Extending a lower bound as orbitals are added: 8 electrons in 7 orbitals of acrylonitrile with its C1–C2 bond stretched to 1.50 Å

Acrylonitrile (C₃H₃N, SMILES C=CC#N, with its heavy atoms numbered from the left), with its C1–C2 bond stretched from 1.33 to 1.50 Å. Bond lengths in Å: C3–N 1.15. We keep 8 electrons in 7 localized RHF/cc-pVDZ orbitals, and freeze the other 20. Filled in the mean field: 1 = sp(N), 2 = σ(C1–C2), 3 = π(C3–N), 4 = π(C1–C2). Empty: 5 = π*(C1–C2), 6 = π*(C3–N), 7 = σ*(C1–C2).

Let a_p and b_p remove an up and a down electron from orbital p, and E_pq = a_p†a_q + b_p†b_q. Then H = Σ h_pq E_pq + ½ Σ (pq|rs) (E_pq E_rs − δ_qr E_ps) is defined by these rounded integrals, with h_pq = h_qp and (pq|rs) = (qp|rs) = (rs|pq). Any others are set to zero. That can drop small repulsion integrals, apart from their mean field, which we add to h. With that and the rounding, this H is only a model of the active space. Energies are in millihartree.
h11 = −2947, h22 = −3154, h33 = −2783, h44 = −2475, h55 = −2266, h66 = −2423, h77 = −2175, h12 = −4, h27 = 112, h34 = −52, h35 = −39, h36 = 154, h45 = 143, h46 = −30, h56 = 59
(11|11) = 764, (11|22) = 158, (11|33) = 481, (11|44) = 163, (11|55) = 161, (11|66) = 490, (11|77) = 158, (22|22) = 704, (22|33) = 213, (22|44) = 476, (22|55) = 488, (22|66) = 241, (22|77) = 645, (33|33) = 525, (33|44) = 219, (33|55) = 213, (33|66) = 520, (33|77) = 214, (44|44) = 419, (44|55) = 434, (44|66) = 245, (44|77) = 467, (55|55) = 481, (55|66) = 237, (55|77) = 503, (66|66) = 549, (66|77) = 242, (77|77) = 643
(13|13) = 39, (16|16) = 55, (24|24) = 54, (25|25) = 23, (26|26) = 4, (27|27) = 151, (34|34) = 8, (35|35) = 12, (36|36) = 146, (45|45) = 134, (46|46) = 19, (47|47) = 25, (56|56) = 12, (57|57) = 38
(11|27) = −15, (11|34) = −14, (11|35) = 50, (11|36) = −164, (11|45) = −25, (11|46) = 46, (11|56) = −29, (22|27) = −5, (22|35) = −33, (22|36) = 43, (22|46) = −53, (22|56) = 24, (33|27) = −24, (33|34) = 8, (33|35) = 46, (33|36) = −36, (33|45) = −38, (33|46) = 49, (33|56) = −8, (44|27) = −15, (44|35) = −27, (44|36) = 43, (44|45) = −18, (44|46) = −37, (44|56) = 21, (55|27) = 10, (55|35) = −33, (55|36) = 38, (55|45) = 12, (55|46) = −42, (55|56) = 18, (66|27) = −35, (66|34) = 14, (66|35) = 41, (66|36) = −14, (66|45) = −49, (66|46) = 49, (77|35) = −35, (77|36) = 43, (77|46) = −51, (77|56) = 25
(13|14) = −5, (13|15) = 7, (13|16) = −43, (14|16) = 7, (15|16) = −7, (23|24) = −4, (24|26) = −13, (24|57) = 41, (24|67) = 5, (25|47) = 24, (25|67) = −6, (26|57) = −10, (27|34) = −15, (27|35) = −7, (27|36) = −8, (27|45) = 109, (27|46) = 4, (27|56) = −25, (34|36) = 24, (34|45) = −20, (34|46) = 4, (34|56) = 6, (35|36) = −15, (35|45) = −9, (35|46) = 11, (36|45) = −10, (36|56) = 23, (45|56) = −28, (46|56) = −6, (47|67) = −7, (57|67) = 4

We have numbered the empty orbitals roughly in order of falling occupation, from a preliminary diagonalization of the whole active space. We begin with orbitals 1 to 6, dropping every term of H that has another, and then bring back orbital 7. H, E₀, the operators and the sums over orbitals always refer to the orbitals kept so far.

E₀ is the lowest energy of this finite-basis H for 8 electrons with total spin 0. ⟨H⟩ is linear in the moments γ_pq = ⟨E_pq⟩ and Γ(pq|rs) = ⟨E_pq E_rs⟩ − δ_qr γ_ps, the spin-free one- and two-electron reduced density matrices (RDMs). As H is real, we can take the state to be real, with γ_pq = γ_qp and Γ(pq|rs) = Γ(rs|pq) = Γ(qp|sr). Minimizing ⟨H⟩ over all values of the moments that meet a chosen set of necessary conditions is a semidefinite program, and gives a lower bound (the variational 2-RDM method, or bootstrap).

Our operators are the excitations E_pq, the triplet excitations M_pq = √6 b_p†a_q, the singlet pairs S_pq = b_q a_p + b_p a_q, the triplet pairs T_pq = √6 a_q a_p, the hole pairs S† and T†, and c_p = √2 a_p and c†. The square roots only clear fractions. Averaging a state over all directions of its spin leaves γ and Γ unchanged, so we always do so, for trial states too. Then γ and Γ determine the averages of our operators' products. Normal ordering gives
⟨E_pq†E_rs⟩ = δ_pr γ_qs + Γ(qp|rs)
⟨M_pq†M_rs⟩ = 3δ_pr γ_qs − Γ(qp|rs) − 2Γ(qs|rp)
⟨S_pq†S_rs⟩ = Γ(pr|qs) + Γ(ps|qr)
⟨T_pq†T_rs⟩ = Γ(pr|qs) − Γ(ps|qr)
For holes, add 2δ_pq w_rs + 2δ_rs w_pq − δ_ps w_rq − δ_rq w_ps to each Γ(pq|rs), where w = δ − γ.

The N-representability conditions that we impose are:
- Sum rules, two for the number of electrons and one for the total spin: Σ γ_pp = 8, Σ_r Γ(pq|rr) = 7γ_pq and Σ_r Γ(pr|rq) = −2γ_pq.
- Box bounds: 0 ≤ γ_pp ≤ 2, 0 ≤ Γ(pp|qq) ≤ 4, and any other γ is within ±1 and Γ within ±2.
- ⟨A†A⟩ ≥ 0 for each single operator A above.
- The square O†O has ⟨O†O⟩ ≥ 0 for every real combination O of the operators in a chosen basis, so that their moment matrix ⟨A†B⟩ is positive semidefinite. It has a block for each type of operator, and the constant 1 counts as type E. Complete blocks give the P (S, T), Q (S†, T†) and G (E, M) conditions.

This H is small enough to diagonalize, so we do that first. To make a trial state, we take the main kets of the exact lowest state, and optimize and round their amplitudes. This trial state, which we don't normalize, gives an upper bound. In its kets, pq creates the singlet pair a_p†b_q† + a_q†b_p†, and pp creates a_p†b_p†.
ψ = 200|11 22 33 44⟩ − 49|11 22 33 55⟩ − 32|11 22 44 66⟩ + 8|11 22 55 66⟩ − 7|11 22 34 55⟩ − 7|11 22 35 46⟩ + 7|11 22 44 56⟩ − 7|22 33 44 66⟩ + 5|11 22 33 56⟩ + 4|11 22 33 45⟩ − 2|11 22 33 46⟩ − 2|11 22 33 66⟩ − 2|11 22 34 66⟩ + 2|11 22 36 44⟩ − 2|11 22 36 45⟩ − 2|11 22 44 55⟩ + 2|11 22 46 55⟩ + 2|22 33 55 66⟩ − |11 22 35 66⟩ + |22 33 44 56⟩
Its energy is U ≈ −13729.891, and its correlation energy, counted from its first ket, is 62. The orbitals hold 2.00, 2.00, 1.94, 1.88, 0.12 and 0.06 electrons. By the gap we mean U minus the lower bound, and by a gain or loss a rise or fall of the lower bound. We also solve with complete blocks beforehand, and use that bound and E₀ to judge our progress and decide when to stop.

We start with the operators that come nearest to annihilating ψ, those whose ⟨A†A⟩ in ψ is under 0.1 times its average over all states with this number and spin:
Block E: E12, E13, E14, E15, E16, E21, E23, E24, E25, E26, E31, E32, E34, E35, E36, E46, E56, E66
Block M: M11, M12, M13, M14, M15, M16, M21, M22, M23, M24, M25, M26, M33, M35, M44, M46, M55, M66
Block S: S16, S26, S36, S45, S46, S56, S66
Block S†: all but S33†, S35†, S44†, S46†, S55†, S56† and S66†
Block T: T16, T26, T36, T45, T46, T56
Block T†: all but T35†, T46† and T56†
Block c: c5, c6
Block c†: c1†, c2†, c3†
The bound is then −16271.

At each step we look for single operators or small groups that would rule out the current minimizer, and shortlist them, mainly by cheap estimates that use ψ. We try each candidate by solving again, and keep the one that raises the bound most per operator. Those that we show or work through are picked afterwards: the winner, and a sample that favours large gains and violations. Choices are made before rounding, and ties or very near ties are broken arbitrarily. Gains, losses and computed bounds follow from the rounded gaps, so a very small gain or loss shows as zero. Moments, matrix entries, weights and other diagnostics are each rounded from unrounded values, so they can disagree in the last digits, or show as zero when small. Numbers are computed in floating point unless they are called proved. Proved bounds are rounded outwards, and the windows between them come from the printed numbers, as do percentages. By the minimizer we mean the optimal moments, taken near their analytic centre if they aren't unique.

In tables, O combines the new operators, and perhaps some already in the basis, so that its square has a negative average at the minimizer.

Steps 1 to 9, showing only what we keep:
step | gap | add | O | ⟨O†O⟩ | in ψ | gain
1 | 2541 | S33 | S33 − 0.7 S36 + 0.7 S66 | −11 | 3.0 | 644
2 | 1897 | S55 | S55 + 0.7 S45 + 0.7 S66 | −11 | 0.3 | 364
3 | 1533 | S44 | S44 + 0.7 S45 + 0.7 S55 | −10 | 2.7 | 308
4 | 1225 | E61 | E61 + 0.8 E14 − 0.8 E15 | −5.2 | 1.9 | 226
5 | 999 | S35 | S35 + S66 | −6.4 | 0.22 | 230
6 | 769 | E42 | E26 − 0.9 E42 | −3.0 | 0.10 | 197
7 | 572 | S34 | S34 − 0.8 S44 − 0.8 S55 | −11 | 3.0 | 132
8 | 440 | T56† | T34† + 0.8 T56† | −5.0 | 3.3 | 78
9 | 362 | E65 | E34 + 0.9 E65 | −3.0 | 0.09 | 78

The dual solution is a certificate: it writes ⟨H⟩ as the bound plus nonnegative terms, such as weighted squares. A term's slack is its value in ψ, so the slacks add up to the gap and show where the bound, or ψ, falls short. In a tight certificate, an operator's square can therefore have a large weight only if the operator nearly annihilates ψ. A certificate's split into squares isn't unique, so squares that we quote in different places can come from different splits. If a square averages to −v at the minimizer, forcing it up to zero should raise the bound by about kv²/2, where k is its stiffness. A new operator often gains more than that, since it allows other squares too. One extra solve gives the stiffness of every square: 1/k = gᵀ(∇²Φ)⁻¹g, where g is the gradient of that average with respect to the independent moments, and Φ = −μ Σ log det is the interior-point solver's barrier, summed over the blocks and scalar inequalities, at the central path's point with μ = gap/200.

Step 10. The gap is 283.6. We try 29 candidates, and show 9.
Slack in each block or other part of the certificate, leaving out any that rounds to zero: box bounds 54, single operators 21, E 55, M 1, S 126, S† 3, T 1, T† 23.
(a) The minimizer has Γ(26|26) = −2 (0.00 in ψ; coefficient 4 in ⟨H⟩, counting every term with this moment), Γ(22|22) = 1.37 and Γ(66|66) = 0.33. For O = S66 + 0.8 S22,
⟨O†O⟩ = 2Γ(66|66) + 1.28Γ(22|22) + 3.2Γ(26|26) = 0.66 + 1.75 − 6.40 = −3.99, against 2.7 in ψ.
Adding S22 would give the enlarged matrix the lowest eigenvalue −4.2, whose eigenvector's square has stiffness 5.3, which suggests a gain of 47. It gains 55.7.
(b) The minimizer has Γ(25|25) = −2 (0.00 in ψ; coefficient 23 in ⟨H⟩), Γ(22|55) = 1.23 (0.25 in ψ), γ22 = 1.68, γ55 = 0.93 and Γ(25|52) = −0.60. For O = M25 − 0.8 M52,
⟨O†O⟩ = [3γ55 − 2Γ(22|55) − Γ(25|52)] + 0.64[3γ22 − 2Γ(22|55) − Γ(25|52)] + 4.8Γ(25|25) = 0.93 + 2.04 − 9.60 = −6.63, against 3.6 in ψ.
Adding M52 would give eigenvalue −4.1 and stiffness 28, so we expect 235. It gains 32.4.
(c) The minimizer has Γ(55|55) = 0.41. For O = S22† + 0.9 S55†,
⟨O†O⟩ = [4 − 4γ22 + 2Γ(22|22)] + 0.81[4 − 4γ55 + 2Γ(55|55)] + 3.6Γ(25|25) = 0.02 + 0.89 − 7.20 = −6.29, against 3.0 in ψ.
Adding S55† would give eigenvalue −3.5 and stiffness 75, so we expect 459, except that a gain can't exceed the gap. It gains 45.5.
Gains from other candidates: E52 → 32.2; E54 → 10.5; E64 → 8.6; M62 → 7.4; M65 → 26.0; S33† → 40.2.
We keep S22, which takes a singlet pair from σ(C1–C2).

Steps 11 to 19, showing only what we keep:
step | gap | add | O | ⟨O†O⟩ | in ψ | gain
11 | 227.9 | S33† | S33† − S36† | −2.1 | 0.10 | 39.4
12 | 188.5 | S66† | S11† + S33† + 0.8 S66† | −2.9 | 1.4 | 52.3
13 | 136.2 | S46† | S11† + 0.7 S46† | −1.3 | 0.06 | 31.2
14 | 105.0 | S35† | S35† + S45† + 0.8 S33† | −1.1 | 0.12 | 42.9
15 | 62.1 | S44† | S44† − 0.9 S33† | −0.81 | 0.28 | 12.1
16 | 50.0 | S55† | S44† + 0.3 S55† | −0.35 | 0.017 | 17.0
17 | 33.0 | S56† | S11† − 0.3 S56† | −0.21 | 0.16 | 7.3
18 | 25.71 | E64 | E35 + 0.4 E64 | −0.22 | 0.22 | 4.93
19 | 20.78 | E45, E54, E63 | E36 − E45 − 0.5 E54 + 0.5 E63 | −1.2 | 0.32 | 10.48

With 21 operators added, the gap is 10.30. We stop here to keep the program small. We try removing each operator in turn, and drop 48 that add little. We keep these, with a gap of 10.67:
Block E: E34, E35, E36, E45, E46, E54, E63, E64, E66
Block S: S33, S34, S35, S36, S44, S45, S46, S55, S56, S66
Block S†: all but S12†
Block T: T36, T45, T46
Block T†: all but T12†, T35†, T46† and T56†

The sum-of-squares certificate for the conditions that we chose, rounded to rational numbers and verified in exact arithmetic, proves E₀ ≥ −13740.57.

With the trial state, we have proved −13740.57 ≤ E₀ ≤ −13729.89, a window of 10.68, or 17% of ψ's correlation energy. Our earlier diagonalization gave E₀ ≈ −13730.18, so the lower bound is off by 10.39 and the upper by 0.29.

Now bring back orbital 7, σ*(C1–C2). That can lower E₀, so the last lower bound need not hold.

As before, we first diagonalize H, solve with complete blocks, and make a trial state:
ψ = 200|11 22 33 44⟩ − 43|11 22 33 55⟩ − 32|11 22 44 66⟩ − 14|11 33 44 77⟩ + 7|11 22 44 56⟩ + 7|11 22 55 66⟩ − 7|11 27 33 45⟩ − 7|22 33 44 66⟩ − 6|11 22 34 55⟩ − 6|11 22 35 46⟩ + 6|11 24 33 57⟩ + 5|11 22 33 45⟩ + 5|11 33 55 77⟩ + 4|11 22 33 56⟩ − 3|11 22 33 46⟩ − 3|11 22 33 77⟩ − 3|11 33 44 55⟩ − 2|11 22 33 66⟩ − 2|11 22 36 45⟩ − 2|11 22 44 55⟩ + 2|11 22 46 55⟩ + 2|11 44 66 77⟩ − |11 22 34 66⟩ − |11 24 57 66⟩ + |11 27 45 66⟩ + |22 33 44 56⟩
Its energy is U ≈ −13757.430, and its correlation energy, counted from its first ket, is 89. The orbitals hold 2.00, 1.98, 1.94, 1.89, 0.11, 0.06 and 0.02 electrons.

With the basis that we have, the bound is −16978.

No operator in the basis acts on the new orbital yet. So for as long as box bounds account for over 30% of the gap, we try whole classes of operators that do, and keep the class that gains most per operator if it closes at least a fifth of the gap. The gap is 3221.
Terms with most slack, taking at most one from each block: 218(2 + Γ(27|54)) has 448; 218(2 + Γ(27|45)) has 395.
The off-diagonal moments that lower the minimizer's energy most, relative to ψ, are Γ(27|54) = −2 (0.05 in ψ; coefficient 218 in ⟨H⟩), Γ(27|45) = −2 (−0.19 in ψ; coefficient 218 in ⟨H⟩), Γ(27|27) = −2 (−0.14 in ψ; coefficient 151 in ⟨H⟩) and Γ(46|77) = 2 (0.00 in ψ; coefficient −102 in ⟨H⟩).
add | gain
E17, E27, E37, E47, E57, E67 | 1108
E17, E27, E37, E47, E57, E67, E71, E72, E73, E74, E75, E76, E77 | 1879
E71, E72, E73, E74, E75, E76 | 851
M17, M27, M37, M47, M57, M67 | 157
M17, M27, M37, M47, M57, M67, M71, M72, M73, M74, M75, M76, M77 | 546
M71, M72, M73, M74, M75, M76 | 7
S17, S27, S37, S47, S57, S67, S77 | 489
S17†, S27†, S37†, S47†, S57†, S67†, S77† | 1442
T17, T27, T37, T47, T57, T67 | 223
T17†, T27†, T37†, T47†, T57†, T67† | 122
We keep S17†, S27†, S37†, S47†, S57†, S67† and S77†.

The gap is 1779.
Off the diagonal, the energy is lowered most by Γ(27|54) = −2 (0.05 in ψ; coefficient 218 in ⟨H⟩), Γ(27|45) = −2 (−0.19 in ψ; coefficient 218 in ⟨H⟩), Γ(46|77) = 2 (0.00 in ψ; coefficient −102 in ⟨H⟩) and Γ(24|75) = −2.00 (−0.01 in ψ; coefficient 82 in ⟨H⟩).
add | gain
E17, E27, E37, E47, E57, E67 | 906
E17, E27, E37, E47, E57, E67, E71, E72, E73, E74, E75, E76, E77 | 1184
E71, E72, E73, E74, E75, E76 | 673
M17, M27, M37, M47, M57, M67 | 167
M17, M27, M37, M47, M57, M67, M71, M72, M73, M74, M75, M76, M77 | 207
M71, M72, M73, M74, M75, M76 | 0
S17, S27, S37, S47, S57, S67, S77 | 66
T17, T27, T37, T47, T57, T67 | 298
T17†, T27†, T37†, T47†, T57†, T67† | 1205
We keep T17†, T27†, T37†, T47†, T57† and T67†.

Steps 1 to 9, showing only what we keep:
step | gap | add | O | ⟨O†O⟩ | in ψ | gain
1 | 574 | E77 | E77 − 0.7 E35 − 0.6 E64 | −2.4 | 0.62 | 143
2 | 431 | E27 | E27 + 0.9 E77 | −1.4 | 0.06 | 90
3 | 341 | E55 | E27 + 0.8 E55 | −0.75 | 0.15 | 73
4 | 268.4 | S77 | S55 + S77 | −4.7 | 0.23 | 38.6
5 | 229.8 | E56 | E27 − E56 | −1.5 | 0.08 | 36.2
6 | 193.6 | E72 | E27 + 0.6 E45 + 0.5 E72 + 0.4 E54 | −0.43 | 0.35 | 40.9
7 | 152.7 | E65 | E35 + 0.9 E34 + 0.8 E65 + 0.4 E64 | −0.57 | 0.32 | 23.7
8 | 129.0 | T46† | T27† + 0.9 T46† | −6.5 | 0.25 | 21.7
9 | 107.3 | T56† | T27† + 0.6 T56† | −3.4 | 2.0 | 15.5

Step 10. The gap is 91.8. We try 30 candidates, and show 12.
Terms with most slack: the square of E66 − 0.87 E77 − 0.7 E55 − 0.62 E27 + … with weight 71 has 21; the square of S33† − 0.63 S36† + 0.44 S11† + 0.36 S35† + … with weight 84 has 8.
(a) The minimizer has Γ(46|64) = −0.353 (−0.05 in ψ; coefficient 19 in ⟨H⟩), Γ(35|46) = −0.35 (−0.09 in ψ; coefficient 22 in ⟨H⟩), γ33 = 1.66, γ66 = 0.391, γ77 = 0.17, Γ(27|35) = 0.12, Γ(27|64) = 0.054, Γ(27|72) = 0.00 and Γ(35|53) = 0.03. For O = E46 − 0.4 E27 + 0.2 E53,
⟨O†O⟩ = [γ66 + Γ(46|64)] + 0.16[γ77 + Γ(27|72)] + 0.04[γ33 + Γ(35|53)] − 0.8Γ(27|64) + 0.4Γ(35|46) − 0.16Γ(27|35) = 0.038 + 0.027 + 0.068 − 0.043 − 0.140 − 0.019 = −0.069, against 0.053 in ψ.
Adding E53 would give eigenvalue −0.14 and stiffness 250, so we expect 2.5. It gains 10.1.
(b) The minimizer has Γ(44|66) = 0.76 (0.11 in ψ) and Γ(66|77) = 0.30 (0.00 in ψ). For A = E44, B = E66, C = E33 and D = E77,
⟨A†A⟩ = γ44 + Γ(44|44) = 3.29
⟨A†B⟩ = Γ(44|66) = 0.76, ⟨B†B⟩ = γ66 + Γ(66|66) = 0.62
⟨A†C⟩ = Γ(33|44) = 3.06, ⟨B†C⟩ = Γ(33|66) = 0.14, ⟨C†C⟩ = γ33 + Γ(33|33) = 3.09
⟨A†D⟩ = Γ(44|77) = 0, ⟨B†D⟩ = Γ(66|77) = 0.30, ⟨C†D⟩ = Γ(33|77) = 0.34, ⟨D†D⟩ = γ77 + Γ(77|77) = 0.31
So O = A − B − 0.9C + 0.9D has ⟨O†O⟩ = −1.2, against 0.21 in ψ.
Adding E33 and E44 would give eigenvalue −0.59 and stiffness 70, so we expect 12. They gain 48.6, and separately they gain 11.4 and 6.1.
Gains from other candidates: the constant → 2.5; E11 → 5.7; E11 and E44 → 43.3; E21 → 0.0; S37, S57 and S67 → 10.8; S57 and S67 → 9.2; T17 and T56 → 0.2; T27 → 0.1; T35 → 1.9; T35† → 6.9.
We keep E33 and E44. The sum E33 + E66 counts the electrons in π(C3–N) and π*(C3–N) together, and that number fluctuates much less than its parts: its variance is 0.010 in ψ, against 0.11 for E33 alone. The new certificate has E33 in the square of E66 − 0.81 E77 − 0.61 E55 + 0.57 E33 + …, with weight 95.

Step 11. The gap is 43.2. We try 27 candidates, and show 11.
Slack by part: single operators 1.5, E 14.2, S 1.7, S† 18.1, T 1.2, T† 6.5.
(a) The minimizer has Γ(17|54) = −0.16 (0.00 in ψ; coefficient 0 in ⟨H⟩), Γ(17|56) = 0.18 (0.00 in ψ; coefficient 0 in ⟨H⟩), γ55 = 0.23, γ77 = 0.07, Γ(17|71) = 0.00, Γ(45|54) = −0.08, Γ(45|56) = −0.03 and Γ(56|65) = −0.03. For O = E17 + 0.6 E45 − 0.5 E65,
⟨O†O⟩ = [γ77 + Γ(17|71)] + 0.36[γ55 + Γ(45|54)] + 0.25[γ55 + Γ(56|65)] + 1.2Γ(17|54) − Γ(17|56) − 0.6Γ(45|56) = 0.070 + 0.054 + 0.050 − 0.192 − 0.180 + 0.018 = −0.180, against 0.067 in ψ.
Adding E17 would give eigenvalue −0.17 and stiffness 1.8, so we expect less than 0.1. It gains 0.1.
(b) The minimizer has Γ(22|66) = 0.24 (0.12 in ψ) and Γ(33|77) = 0.14 (0.04 in ψ). For A = E22, B = E33, C = E77 and D = E66,
⟨A†A⟩ = γ22 + Γ(22|22) = 3.81
⟨A†B⟩ = Γ(22|33) = 3.730, ⟨B†B⟩ = γ33 + Γ(33|33) = 3.78
⟨A†C⟩ = Γ(22|77) = 0.003, ⟨B†C⟩ = Γ(33|77) = 0.144, ⟨C†C⟩ = γ77 + Γ(77|77) = 0.14
⟨A†D⟩ = Γ(22|66) = 0.24, ⟨B†D⟩ = Γ(33|66) = 0.08, ⟨C†D⟩ = Γ(66|77) = 0.09, ⟨D†D⟩ = γ66 + Γ(66|66) = 0.24
So O = A − B + C − 0.8D has ⟨O†O⟩ = −0.26, against 0.015 in ψ.
Adding E22 would give eigenvalue −0.10 and stiffness 570, so we expect 2.9. It gains 8.7.
Gains from other candidates: E11 → 4.6; E21 → 0.1; E43 → 3.5; E57 and E67 → 2.1; M65 and M66 → 1.7; S27 → 1.7; S12† → 0.0; T17 and T56 → 0.1; T35 → 1.2.
We keep E22, which counts the electrons in σ(C1–C2). The sum E22 + E77 counts the electrons in σ(C1–C2) and σ*(C1–C2) together, and that number fluctuates much less than its parts: its variance is 0.0016 in ψ, against 0.032 for E22 alone. The new certificate has E22 in the square of E66 + 0.85 E33 − 0.75 E77 − 0.49 E22 + …, with weight 83.

Step 12. The gap is 34.5. We try 26 candidates, and show 9.
Terms with most slack: the square of E27 + 0.67 E45 − 0.42 E66 − 0.31 E35 + … with weight 145 has 5; the square of S27† + 0.54 S45† − 0.32 S34† − 0.18 S56† + … with weight 52 has 3.4.
(a) The minimizer has Γ(35|46) = −0.261 (−0.09 in ψ; coefficient 22 in ⟨H⟩), Γ(27|35) = 0.17 (0.00 in ψ; coefficient −14 in ⟨H⟩), γ33 = 1.91, γ66 = 0.082, γ77 = 0.04, Γ(27|64) = 0.005, Γ(27|72) = 0.02, Γ(35|53) = −0.09 and Γ(46|64) = −0.064. For O = E46 − 0.4 E27 + 0.2 E53,
⟨O†O⟩ = [γ66 + Γ(46|64)] + 0.16[γ77 + Γ(27|72)] + 0.04[γ33 + Γ(35|53)] − 0.8Γ(27|64) + 0.4Γ(35|46) − 0.16Γ(27|35) = 0.018 + 0.010 + 0.073 − 0.004 − 0.104 − 0.027 = −0.034, against 0.053 in ψ.
Adding E53 would give eigenvalue −0.054 and stiffness 810, so we expect 1.2. It gains 4.1.
(b) The minimizer has Γ(33|56) = −0.095 (−0.02 in ψ; coefficient −16 in ⟨H⟩), Γ(35|63) = 0.052 (0.01 in ψ; coefficient −30 in ⟨H⟩), Γ(33|55) = 0.22, Γ(33|66) = 0.036 and Γ(36|63) = −0.010. For O = T36 + 0.4 T35,
⟨O†O⟩ = [Γ(33|66) − Γ(36|63)] + 0.16[Γ(33|55) − Γ(35|53)] + 0.8[Γ(33|56) − Γ(35|63)] = 0.046 + 0.050 − 0.118 = −0.022, against 0.038 in ψ.
Adding T35 would give eigenvalue −0.048 and stiffness 370, so we expect 0.4. It gains 1.2.
(c) The minimizer has Γ(26|75) = 0.24 (0.00 in ψ; coefficient −20 in ⟨H⟩), Γ(22|77) = 0.02, Γ(25|76) = 0.00, Γ(55|66) = 0.11 and Γ(56|65) = −0.04. For O = S27 − 0.9 S56,
⟨O†O⟩ = [Γ(22|77) + Γ(27|72)] + 0.81[Γ(55|66) + Γ(56|65)] − 1.8[Γ(25|76) + Γ(26|75)] = 0.04 + 0.06 − 0.43 = −0.33, against 0.028 in ψ.
Adding S27 would give eigenvalue −0.21 and stiffness 150, so we expect 3.3. It gains 3.4.
Gains from other candidates: the constant → 3.1; E11 → 3.1; M25 and M67 → 2.3; M55 and M56 → 1.1; S11 → 0.4; T17 and T56 → 0.1.
We keep E53, which moves an electron from π(C3–N) to π*(C1–C2).

Step 13. The gap is 30.4. We try 24 candidates, and show 6.
Slack by part: single operators 1.8, E 7.9, S 1.2, S† 13.4, T 1.6, T† 4.5.
Off the diagonal, the energy is lowered most by Γ(27|27) = −0.24 (−0.14 in ψ; coefficient 151 in ⟨H⟩), Γ(22|46) = 0.05 (−0.05 in ψ; coefficient −106 in ⟨H⟩), Γ(11|36) = 0.029 (0.000 in ψ; coefficient −328 in ⟨H⟩) and Γ(11|35) = −0.07 (0.00 in ψ; coefficient 100 in ⟨H⟩).
add | lowest eigenvector of the enlarged matrix | eigenvalue −v | eigenvector's square in ψ | k | kv²/2 | gain
E17 | 0.7 E17 + 0.5 E45 − 0.4 E65 − 0.1 E66 + … | −0.10 | 0.013 | 2.3 | <0.1 | 0.0
E43 | 0.8 E27 − 0.5 E43 − 0.2 E33 − 0.1 E66 + … | −0.046 | 0.026 | 1300 | 1.4 | 2.7
M25, M67 | 0.7 M25 + 0.7 M67 | −0.41 | 0.047 | 31 | 2.6 | 2.3
S27 | 0.7 S27 − 0.7 S56 − 0.2 S55 − 0.1 S77 + … | −0.21 | 0.012 | 150 | 3.3 | 3.1
T17, T56 | 0.7 T17 − 0.7 T56 − 0.06 T46 − 0.06 T45 + … | −0.52 | 0.039 | 0.30 | <0.1 | 0.0
T35 | 0.9 T36 + 0.4 T35 − 0.3 T46 − 0.2 T45 | −0.024 | 0.035 | 380 | 0.1 | 0.4
We keep S27, which takes a singlet pair from σ(C1–C2) and σ*(C1–C2). Since S27 takes an electron from the nearly empty σ*(C1–C2), it nearly annihilates ψ, and its square averages to only 0.019 there. The new certificate has S27 in the square of S27 + 0.74 S45 − 0.49 S56 + 0.48 S46 + …, with weight 16, and its cross terms with S27 supply −15 of the coefficient −20 of Γ(26|75) in ⟨H⟩.

Step 14. The gap is 27.32. We try 25 candidates, and show 9.
add | eigenvector | −v | in ψ | k | kv²/2 | gain
1 | 0.3 E55 + 0.3 E77 + 0.3 E44 − 0.6 + … | −0.0065 | 0.0057 | 24000 | 0.51 | 2.48
E11 | 0.5 E11 − 0.4 E55 + 0.4 E66 − 0.4 E44 + … | −0.035 | 0.013 | 630 | 0.39 | 2.48
E17 | 0.7 E17 + 0.5 E45 − 0.4 E65 + 0.1 E54 + … | −0.10 | 0.014 | 2.2 | 0.01 | 0.06
E43 | 0.8 E27 − 0.5 E43 − 0.2 E33 + 0.1 E77 + … | −0.050 | 0.027 | 1300 | 1.6 | 2.88
M55, M56 | 0.7 M55 + 0.7 M56 | −0.12 | 0.067 | 93 | 0.67 | 1.04
S22 | 0.9 S77 + 0.4 S55 + 0.2 S35 + 0.1 S22 + … | −0.043 | 0.019 | 640 | 0.59 | 0.74
T17, T56 | 0.7 T17 − 0.7 T56 − 0.06 T46 − 0.04 T45 + … | −0.51 | 0.039 | 0.26 | 0.03 | 0.04
T35 | 0.8 T36 − 0.4 T46 − 0.4 T45 + 0.3 T35 | −0.023 | 0.035 | 440 | 0.12 | 0.46
T12† | 0.7 T12† − 0.6 T17† + 0.3 T27† + 0.1 T46† + … | −0.014 | 0.045 | 0.24 | <0.01 | 0.01
We keep E43, which moves an electron from π(C3–N) to π(C1–C2).

With 28 operators added, the gap is 24.44. We stop here to keep the program small. We try removing each operator in turn, and drop 10 that add little. We keep these, with a gap of 25.47:
Block E: E22, E27, E33, E34, E35, E36, E43, E44, E45, E46, E53, E54, E55, E56, E63, E64, E65, E66, E72, E77
Block S: S27, S33, S44, S45, S46, S55, S56, S66, S77
Block S†: all but S12†, S17† and S37†
Block T: T45, T46
Block T†: all but T12†, T34†, T35†, T37†, T57† and T67†

The sum-of-squares certificate for the conditions that we chose, rounded to rational numbers and verified in exact arithmetic, proves E₀ ≥ −13782.90. These are some of its main squares:
weight | operator | slack
324 | E27 + 0.32 E45 + 0.19 E54 + 0.14 E72 + … | 2.2
229 | E36 + 0.19 E63 − 0.16 E33 − 0.12 E66 + … | 0.9
103 | E66 + 0.84 E33 − 0.76 E77 + 0.57 E46 + … | 1.8
76 | E45 + 0.45 E46 + 0.23 E54 − 0.12 E56 + … | 0.6
46 | S33† + 0.19 S66† + 0.17 S46† − 0.14 S36† + … | 0.2
To see why E27 and E54 go together, note that E27|11 27 33 45⟩ = 2 E54|11 22 33 44⟩ and E27|11 24 33 57⟩ = −E54|11 22 33 44⟩. In ψ, |11 27 33 45⟩, |11 24 33 57⟩ and |11 22 33 44⟩ have amplitudes −7, 6 and 200, so they cancel in E27 + 0.1 E54. Its square averages to 0.010 in ψ, against 0.029 for E27 alone.

With the trial state, we have proved −13782.90 ≤ E₀ ≤ −13757.43, a window of 25.47, or 29% of ψ's correlation energy. Our earlier diagonalization gave E₀ ≈ −13758.59, so the lower bound is off by 24.31 and the upper by 1.16.

Here is a summary, with the gaps that complete blocks would leave, alone and with the T1 and T2 conditions (⟨O†O + OO†⟩ ≥ 0 for every cubic O):
orbitals | operators kept | gap | with P, Q and G | with T1 and T2 too
6 | 53 | 10.67 | 1.926 | 0.290
7 | 71 | 25.47 | 6.01 | 1.292